Positive kernels for the spin-1 chain with Ising couplings 4/(r + 1)², a transverse field, single-ion anisotropy and short-range Ising bonds

Each site n ∈ ℤ has a spin Sₙ of length 1 (ħ = 1), and

H = Σₙ Σᵣ J(r) SˣₙSˣₙ₊ᵣ + Σₙ [−2 Sᶻₙ + 0.5 (Sᶻₙ)² − 1.5 SˣₙSˣₙ₊₁],

with J(r) = 4/(r + 1)² for every r ≥ 1. Bound the ground-state energy per site, e, with no cut-off on the range.

Bounds are rounded outwards (lower ones down, upper ones up), and each term of a lower bound is rounded down. Gaps and percentages come from the printed numbers.

For a block of ℓ adjacent spins with total spin T, let Q(ℓ) = (Tˣ)² ≥ 0. Summed over positions, it holds each pair at distance r < ℓ with weight 2(ℓ − r), and each (Sˣₙ)² with weight ℓ. Since J = 1, 4/9, 1/4, 4/25, 1/9, 4/49, … is convex, the numbers a(ℓ) = [J(ℓ − 1) − 2J(ℓ) + J(ℓ + 1)]/2 are positive: a(4) = 37/1800, a(5) ≈ 0.00971, a(6) ≈ 0.00517, a(7) ≈ 0.00301, …. Per site, the sum of a(ℓ)Q(ℓ) over ℓ ≥ 4 is ½G(0) (Sˣₙ)² + Σᵣ G(r) SˣₙSˣₙ₊ᵣ, where G equals J for r ≥ 3 and continues inwards along a straight line, G(2) = 17/50, G(1) = 43/100 and G(0) = 13/25. G is called a positive kernel because this operator is nonnegative.

Taking that operator out of H leaves J − G = 57/100 at r = 1 and 47/450 at r = 2, the short-range terms, and the self-energy −(13/50) (Sˣₙ)². This is the sum of the translates of

K = −(93/200) (Sˣ₁Sˣ₂ + Sˣ₂Sˣ₃) + (47/450) Sˣ₁Sˣ₃ − (2/3) (Sᶻ₁ + Sᶻ₂ + Sᶻ₃) + (1/6) [(Sᶻ₁)² + (Sᶻ₂)² + (Sᶻ₃)²] − (13/150) [(Sˣ₁)² + (Sˣ₂)² + (Sˣ₃)²],

and so at least K's lowest level per site. The sectors of K begin at −1.7706 for even parity of the number of steps down from all spins up and −1.600 for odd. So e ≥ −1.7706.

A matrix-product state of bond dimension 24, with blocks of over 49 spins bounded piecewise by Cauchy–Schwarz, gives e ≤ −1.541. It has ⟨Q(4)⟩ = 2.32, ⟨Q(5)⟩ = 2.67, ⟨Q(6)⟩ = 3.01, ⟨Q(7)⟩ = 3.36 and ⟨Q(12)⟩ = 5.24. Its Σ a(ℓ)⟨Q(ℓ)⟩ over 4 ≤ ℓ ≤ 49 is 0.13, which is 57% of the gap from −1.541 down to −1.7706.

Using only blocks with ℓ ≥ 6 gives G(0), …, G(4) ≈ 0.258503, 0.2290, 0.1995, 0.1701, 0.1406, so J − G ≈ 0.7710, 0.2449, 0.0799, 0.0194. Sharing each remaining term unevenly among its copies on five spins gives

K = −0.12 Sˣ₁Sˣ₂ − 0.2445 Sˣ₂Sˣ₃ − 0.2445 Sˣ₃Sˣ₄ − 0.12 Sˣ₄Sˣ₅ + 0.08 Sˣ₁Sˣ₃ + 0.0849 Sˣ₂Sˣ₄ + 0.08 Sˣ₃Sˣ₅ + 0.04 Sˣ₁Sˣ₄ + 0.0399 Sˣ₂Sˣ₅ + 0.0194 Sˣ₁Sˣ₅ − 0.12 Sᶻ₁ − 0.56 Sᶻ₂ − 0.64 Sᶻ₃ − 0.56 Sᶻ₄ − 0.12 Sᶻ₅ + 0.04 (Sᶻ₁)² + 0.12 (Sᶻ₂)² + 0.18 (Sᶻ₃)² + 0.14 (Sᶻ₄)² + 0.02 (Sᶻ₅)² − 0.04 (Sˣ₂)² − 0.0493 (Sˣ₃)² − 0.04 (Sˣ₄)².

The sectors of K begin at −1.6261 for even parity and −1.572 for odd. So e ≥ −1.6261 − 0.0002 (rounding of the couplings) = −1.6263.

Below, couplings that fit in a cluster are bounded by minimizing over density matrices with equal left and right marginals. The longer ones are each set to their least value, −J(r), or absorbed in a kernel that equals J at those distances. It is the straight line, or an optimized one that may hold any squares of weighted sums of 25 adjacent spins. A gap is the distance to −1.541 as a fraction of that bound's depth below the infinite-temperature energy of 1/3.

spins | ΣJ beyond the cluster | bond by bond | gap | straight line | gap | optimized | gap | its time
3 | 1.1 | −2.695 | 62% | −1.739 | 11% | −1.672 | 7.0% | 0.09 s
4 | 0.89 | −2.459 | 49% | −1.661 | 6.4% | −1.624 | 4.4% | 0.2 s
5 | 0.73 | −2.303 | 41% | −1.620 | 4.2% | −1.600 | 3.1% | 2 s

Altogether −1.600 ≤ e ≤ −1.541. The lower bound comes from the table's optimized entry for five spins, by a separate certificate that is not printed. On five spins the optimized kernel leaves a gap of 0.059, 13 times smaller than the 0.762 from bounding far bonds one by one. The kernels there, and the uncertified means of SˣₙSˣₙ₊ᵣ, are:

r | J | straight-line G | optimized G | mean with the optimized G | in the trial state
0 | – | 0.26 | 0.18 | – | –
1 | 1.0 | 0.23 | 0.15 | 0.112 | 0.094
2 | 0.44 | 0.20 | 0.14 | −0.062 | −0.060
3 | 0.25 | 0.17 | 0.13 | −0.121 | −0.082
4 | 0.16 | 0.14 | 0.11 | −0.096 | −0.046